Two fermions and an impurity in a one-dimensional trap

Two identical fermions A of mass 1 and an atom B of mass 2 move on a continuous line, each in a harmonic trap with ħ = ω = 1. Pairs repel by gδ(x − x′), with g(AB) = 1. E is the lowest level of even parity of the internal motion, without the centre of mass's ½.

Bounds are rounded outwards (lower ones down, upper ones up). Gaps come from the printed numbers.

In mass-scaled coordinates this is a plane oscillator, where a pair of reduced mass μ makes a δ line of strength γ = g√μ: 1√(2/3) = 0.81650 for AB. Each ordering fills a wedge of angle φ, with cos²φ = (1/2) × (2/3)/1² = 1/3 (54.736°) for AAB and cos²φ = (2/3) × (2/3)/2² = 1/9 (70.529°) for ABA. Free levels are 3, 5, 5, 7, 7, 7, 9, 9, …, and hard cores on all three pairs give 1 + 180°/54.736° in AAB, so 3 ≤ E ≤ 4.289.

In the free state with (1, 1) quanta along and across AA, √π V = 2 × 0.81650 × 2/3 ≈ 1.089, so first order estimates 3 + 1.089/√π = 3.614.

Weinstein weakens each line by letting it act on only n Hermite modes. With G their free resolvent, each negative eigenvalue of 1/γ + G(ε) is a level lifted above ε. Take ε = 3.15 and the mode exp(−x²/2), which leaves 2.65 for the motion across. On one line G = Γ(−1.075)/2Γ(−0.575) = −1.7944. Between lines √π G = Σⱼ C(2j, j) 4⁻ʲ cos²ʲφ/(2j + 1 − ε):
AB and the other AB: −1/2.15 − (1/18)/0.15 + (1/216)/1.85 + (5/11664)/3.85 + 4.17×10⁻⁵/5.85 + …, so the whole series gives G = −0.4699.
On the normalized difference of the AB modes, 1/γ + G = 1.2247 − 1.7944 + 0.4699 ≈ −0.10. Of one free level under 3.15, none can stay, so E ≥ 3.15. At 3.2, 0.322 lifts zero of one, too few.

Rayleigh–Ritz with polynomials in each wedge's polar coordinates gives upper bounds. Gaps are relative to the shift from 3, about 0.466.
n | trial functions | lower | upper | gap | time
1 | 3 | 3.15 | 4.23 | 232% | 40 ms
2 | 10 | 3.465 | 3.479 | 3.0% | 50 ms
4 | 36 | 3.4656670 | 3.4656746 | 0.0016% | 50 ms
8 | 78 | 3.46567153 | 3.46567178 | 5.4×10⁻⁵% | 60 ms
So 3.46567153 ≤ E ≤ 3.46567178.

The same methods enclose the other low levels of this symmetry.
level | free | bounds (lower at n = 8) | all cores hard
second | 5 | [5.183325, 5.183326] | 1 + 360°/70.529° ≈ 6.104 in ABA
third | 5 | [5.442393, 5.442395] | 3 + 180°/54.736° ≈ 6.289 in AAB
fourth | 7 | [7.096118, 7.096119] | 1 + 360°/54.736° ≈ 7.577 in AAB
fifth | 7 | [7.168343, 7.168344] | 3 + 360°/70.529° ≈ 8.104 in ABA
sixth | 7 | [7.423933, 7.423937] | 5 + 180°/54.736° ≈ 8.289 in AAB

Scaling all couplings:
g(AB) | lower at n = 16 | upper
0.1 | 3.0597129 | 3.0597130
0.5 | 3.2669012 | 3.2669013
2 | 3.7236654 | 3.7236656
10 | 4.1539893 | 4.1539896